Ground-state bootstrap of a Kerr oscillator and one linear mode

Bosonic modes a and b have, with no cut-off on the number of quanta,
  H = a†²a² + 4b†b − (a†b† + ab).
Bound its lowest eigenvalue E₀ on both sides.

Bounds, including derived ones, are rounded outwards (lower ones down, upper ones up). Widths and growth factors come from the printed numbers, and keep two significant digits.

H conserves a†a − b†b. Means are taken in a ground state, averaged over all phase rotations that fix H and complex conjugation, so they are real. The equations of motion are
  [a, H] = 2a†a² − b†
  [b, H] = −a† + 4b
Stationarity, ⟨[O, H]⟩ = 0, gives
  O = ab: 2⟨a†a²b⟩ − ⟨a†a⟩ + 4⟨ab⟩ − ⟨b†b⟩ − 1 = 0
No operator lowers the ground energy, so ⟨O†[H, O]⟩ ≥ 0:
  O = a: −2⟨a†²a²⟩ + ⟨ab⟩ ≥ 0
  O = a†: 2⟨a†²a²⟩ + 4⟨a†a⟩ − ⟨ab⟩ ≥ 0
  O = b: ⟨ab⟩ − 4⟨b†b⟩ ≥ 0
  O = b†: −⟨ab⟩ + 4⟨b†b⟩ + 4 ≥ 0
  O = a†a: ⟨ab⟩ ≥ 0
  O = a†b: 2⟨a†²b†a²b⟩ + ⟨a†a²b⟩ − ⟨b†ab²⟩ + 2⟨ab⟩ − 4⟨b†b⟩ ≥ 0

For a short certificate, H equals −0.52 + 0.746(a†²)(a²) + Σ v†Gv, where the positive pivots of G's Gaussian elimination show that it is a sum of squares:
  v = (a†a, 1), G = [0.254, −0.2525; −0.2525, 0.269], pivots ≈ 0.25, 0.018
    v†Gv = 0.254a†²a² − 0.251a†a + 0.269
  v = (b, a†), G = [4, −1; −1, 0.251], pivots ≈ 4.0, 0.0010
    v†Gv = 0.251a†a − (a†b† + ab) + 4b†b + 0.251
So E₀ ≥ −0.52.

By themselves, squares O†O with O above weight 2 add nothing, since their leading terms can't cancel. They count in the rows that impose both ⟨O†O⟩ ≥ 0 and ⟨O†[H, O]⟩ ≥ 0. The weights are 1 for a and 2 for b. The table has the least and greatest ⟨H⟩ that the constraints allow, for all O up to a weight, from exactly checked semidefinite duals. The width between them is relative to 0.323, the best upper bound's gain over the best coherent state, whose energy is about −0.016.

constraints | free moments | lower | upper | width | seconds
squares only | 4 | −0.501 | none | — | 0.04
both, weight 2 | 5 | −0.501 | −0.255 | 0.76 | 0.1
both, weight 3 | 9 | −0.3424 | −0.259 | 0.26 | 0.2
both, weight 4 | 14 | −0.3387030 | −0.3326 | 0.019 | 0.3
both, weight 5 | 19 | −0.338696912 | −0.33869632 | 1.8×10⁻⁶ | 0.5

A trial state with 30 oscillator states a mode gives E₀ ≤ −0.338696911. With constraints left out at weight 4, each bound's distance from the opposite end of the best interval, [−0.338696912, −0.338696911], grows by the factor in brackets:

restriction | lower | upper
O above weight 2 only annihilates | −0.501 (×27000) | −0.255 (×14)
O above weight 2 has at most one creation operator | −0.3413 (×430) | −0.262 (×13)
no O above weight 2 mixes modes | −0.385 (×7600) | −0.261 (×13)
⟨O†[H, O]⟩ ≥ 0 only to weight 3, stationarity kept | −0.3413 (×430) | −0.262 (×13)
⟨O†O⟩ only to weight 3 | −0.3415 (×460) | −0.292 (×7.7)

With ⟨H⟩ at most the trial state's energy, the constraints bound other means, beside uncertified values.

mean of | certified at weight 4 | an optimum with squares only
a†a | [1.05757, 1.05766] | 1.00
b†b | [0.05765, 0.05766] | 0.12
a†²a² | [0.11891, 0.11894] | 0 within 10⁻⁴
a†b† + ab | [0.68825, 0.68827] | 1.00
a†b†ab | [0.11893, 0.11894] | not fixed

The best coherent state, rounded to a = 0.4 and b = 0.1, gives E₀ ≤ −0.014. On the Fock states |1, 0⟩, |2, 1⟩, |3, 2⟩,
  H = [0, −√2, 0; −√2, 6, −√6; 0, −√6, 14],
and the vector (1, 0.24, 0.04) gives E₀ ≤ −0.33785. The ratio ⟨a†²a²⟩/⟨a†a⟩² is in [0.1062, 0.1064], so the number distribution is narrower than Poisson's. The covariance of a†a and b†b is positive, in [0.05794, 0.05798].